Josephson array with an opposing second harmonic on the breathing pyrochlore lattice: moment bootstrap

On the infinite breathing pyrochlore lattice (up and down tetrahedra share corners), each site has a phase θ and an integer charge n = −i∂/∂θ. A site has 3 up bonds and 3 down bonds. With θ_ij = θ_i − θ_j,
H = ½ Σ n_i² − (1/8) Σ_up cos θ_ij + (1/16) Σ_up cos 2θ_ij − ¼ Σ_down cos θ_ij + (1/8) Σ_down cos 2θ_ij.
Bound the ground-state energy per site, e.

Bounds and proved ranges are rounded outwards (lower ends down, upper ends up). Gaps come from the rounded bounds.

A first lower bound is an uncertainty relation. Let C + iS = (1/8) Σ_up exp i(θ − θ_j) + ¼ Σ_down exp i(θ − θ_j) around a site, so that C² + S² ≤ 81/64. For A = n − i(1/2)S, A†A ≥ 0 reads n² ≥ ½C − ¼S². Bounding each cos 2θ_ij by ±1, a site's energy is at least ½n² − ½C − 9/32 ≥ (1/8)C² − ¼C − 225/512, so e ≥ −289/512.

Trial states give the upper bounds −0.0891 from a mean-field product with |⟨exp iθ⟩| = 0.66; −0.0992 from a product of clusters of 4 sites.

The bootstrap works with the moments of a large periodic lattice's ground state, which stays a ground state when averaged over the space group, complex conjugation, the global phase and (θ, n) → (−θ, −n). Let 1 be a neighbour of site 0 across an up bond and 2 be a neighbour across a down bond, with a prime for another such neighbour, and average over the choices. Products are Weyl-ordered. Then
e = ½⟨n²⟩ − (3/16)⟨cos(θ₀ − θ₁)⟩ − (3/8)⟨cos(θ₀ − θ₂)⟩ + (3/32)⟨cos(2θ₀ − 2θ₁)⟩ + (3/16)⟨cos(2θ₀ − 2θ₂)⟩.
Minimizing this under constraints that the ground state obeys gives a lower bound. For any operators O, the matrix ⟨O†O′⟩ is positive (positivity), and ⟨[H, O]⟩ = 0 (stationarity). As no O can lower the energy, the matrix G(O, O′) = ½⟨O†[H, O′] + O′†[H, O]⟩ is positive too (stability). For example,
⟨[H, n₀ exp i(θ₀ − θ₁)]⟩ = −1/16 + (1/16)⟨cos(θ₀ − θ₁)⟩ − (1/8)⟨cos(θ₁ − θ₁′)⟩ − (3/8)⟨cos(θ₁ − θ₂)⟩ − ⟨n₀n₁ cos(θ₀ − θ₁)⟩ + ⟨n₀² cos(θ₀ − θ₁)⟩ + (1/16)⟨cos(2θ₀ − 2θ₁)⟩ − (1/16)⟨cos(3θ₀ − 3θ₁)⟩ + (1/8)⟨cos(θ₀ + θ₁ − 2θ₁′)⟩ + (3/8)⟨cos(θ₀ + θ₁ − 2θ₂)⟩ + (1/8)⟨cos(2θ₀ − θ₁ − θ₁′)⟩ + (3/8)⟨cos(2θ₀ − θ₁ − θ₂)⟩ − (1/8)⟨cos(3θ₀ − θ₁ − 2θ₁′)⟩ − (3/8)⟨cos(3θ₀ − θ₁ − 2θ₂)⟩ = 0
⟨[H, n₀ exp i(θ₀ − θ₂)]⟩ = −1/8 + (1/8)⟨cos(θ₀ − θ₂)⟩ − (3/16)⟨cos(θ₁ − θ₂)⟩ − ¼⟨cos(θ₂ − θ₂′)⟩ − ⟨n₀n₂ cos(θ₀ − θ₂)⟩ + ⟨n₀² cos(θ₀ − θ₂)⟩ + (1/8)⟨cos(2θ₀ − 2θ₂)⟩ − (1/8)⟨cos(3θ₀ − 3θ₂)⟩ + (3/16)⟨cos(θ₀ − 2θ₁ + θ₂)⟩ + ¼⟨cos(θ₀ + θ₂ − 2θ₂′)⟩ + (3/16)⟨cos(2θ₀ − θ₁ − θ₂)⟩ + ¼⟨cos(2θ₀ − θ₂ − θ₂′)⟩ − (3/16)⟨cos(3θ₀ − 2θ₁ − θ₂)⟩ − ¼⟨cos(3θ₀ − θ₂ − 2θ₂′)⟩ = 0
G(n, n) = (3/16)⟨cos(θ₀ − θ₁)⟩ + (3/8)⟨cos(θ₀ − θ₂)⟩ − (3/8)⟨cos(2θ₀ − 2θ₁)⟩ − ¾⟨cos(2θ₀ − 2θ₂)⟩
G(exp(iθ), exp(iθ)) = 1/2
G(n exp(iθ), n exp(iθ)) = 1/8 + (3/2)⟨n²⟩ + (3/16)⟨cos(θ₀ − θ₁)⟩ + (3/8)⟨cos(θ₀ − θ₂)⟩ − (3/8)⟨cos(2θ₀ − 2θ₁)⟩ − ¾⟨cos(2θ₀ − 2θ₂)⟩
G(exp(iθ), n exp(iθ)) = 1/4 + ⟨n²⟩

The first rung is positivity for the operators 1, n₀, and n_j and exp ±iθ_0j for the 6 neighbours j of site 0. Later rungs add stationarity and stability, which grow with the moments in use, and these groups of operators (not counting any that the first rung has):
phases (50 operators): exp iθ, exp 2iθ within two steps
far (66 operators): n and exp iθ_ij on bonds with an end within one step
two-step (66 operators): exp iθ_ik for two-step paths ijk that contain site 0
doubles (12 operators): exp 2iθ_ij on bonds at site 0
kicks (38 operators): exp iθ_i times 1, n_i, n_j or exp iθ_ij on the same bonds
currents (24 operators): n_i exp ±iθ_ij there
Each dual certificate is checked in interval arithmetic. Its residual is controlled by a priori bounds from ⟨n²⟩ ≤ 1.7, which holds because e is at most the energy of n = 0.

Each row keeps the earlier constraints. Where there was a choice, the first column shows the gap that each candidate would leave, and the best was taken. Gaps to −0.0992 are relative to the best trial state's gain over the state n = 0, which is 0.0992.
gap if added | added | moments | largest matrix | e ≥ | gap | seconds (other candidates excluded)
– | first rung | 15 | 20 | −0.3708 | 274% | 0.02
phases 197%, far 271%, two-step 267%, doubles 78%, kicks 55%, currents 67%, stationarity 274%, stability 274% | kicks | 53 | 38 | −0.1537 | 55% | 0.04
phases 52%, far 53%, two-step 53%, doubles 55%, currents 55%, stationarity 49%, stability 52% | stationarity | 53 | 38 | −0.1476 | 49% | 0.04
phases 46%, far 46%, two-step 47%, doubles 49%, currents 49%, stability 47% | far | 143 | 86 | −0.1452 | 46% | 0.2
phases 46%, two-step 45%, doubles 46%, currents 43%, stability 45% | currents | 187 | 110 | −0.1421 | 43% | 0.3
phases 43%, two-step 41%, doubles 35%, stability 38% | doubles | 227 | 122 | −0.1336 | 35% | 0.4
phases 35%, two-step 32%, stability 30% | stability | 1042 | 122 | −0.1288 | 30% | 4
phases 30%, two-step 29% | two-step | 1904 | 176 | −0.1280 | 29% | 16
– | phases | 2154 | 176 | −0.1280 | 29% | 19
The last rung has 135 stationarity equations. Its gap is 36% without doubles, 35% without currents, 32% without stability, 31% without far, 31% without stationarity, 30% without two-step and still 29% without kicks or without phases.

Some optimal moments of the first and last rungs follow. They are uncertified, and quantities at an optimum use their unrounded values. Extremizing a moment on the last rung, with the energy held below the best trial state's, proves a range for it. A dash marks a first-rung moment that isn't in e, or a range that wasn't calculated.
moment | first rung | last rung | proved range
⟨n²⟩ | 0.07 | 0.26 | 0.14 to 0.38
⟨cos(θ₀ − θ₁)⟩ | 0.32 | 0.45 | 0.16 to 0.54
⟨cos(θ₀ − θ₂)⟩ | 0.32 | 0.49 | 0.31 to 0.56
⟨n₀n₁⟩ | – | −0.024 | –
⟨cos(2θ₀ − 2θ₁)⟩ | −0.796 | 0.017 | –
At the last optimum, G(exp(iθ), n exp(iθ))² ≤ G(exp(iθ), exp(iθ)) G(n exp(iθ), n exp(iθ)) reads 0.513² ≤ 0.500 × 0.754. In all, −0.1280 ≤ e ≤ −0.0992. Fitted to the last rung's moments, the operator A ≈ n₀ − 0.16i Σ_up sin θ_0j − 0.23i Σ_down sin θ_0j + 0.054i Σ_up sin 2θ_0j + 0.088i Σ_down sin 2θ_0j has ⟨A†A⟩ = 0.0037 before rounding, against 0.26 for its first term alone, so its square is a nearly tight constraint.

With kicks, stationarity, far, currents and doubles added, at other Josephson couplings:
factor | e ≥ | trial state's e | ⟨n²⟩
1/4 | −0.0057 | −0.0034 | 0.005 to 0.039
1/2 | −0.030 | −0.014 | 0.01 to 0.20
2 | −0.411 | −0.374 | 0.31 to 0.53
4 | −1.036 | −0.993 | 0.46 to 0.68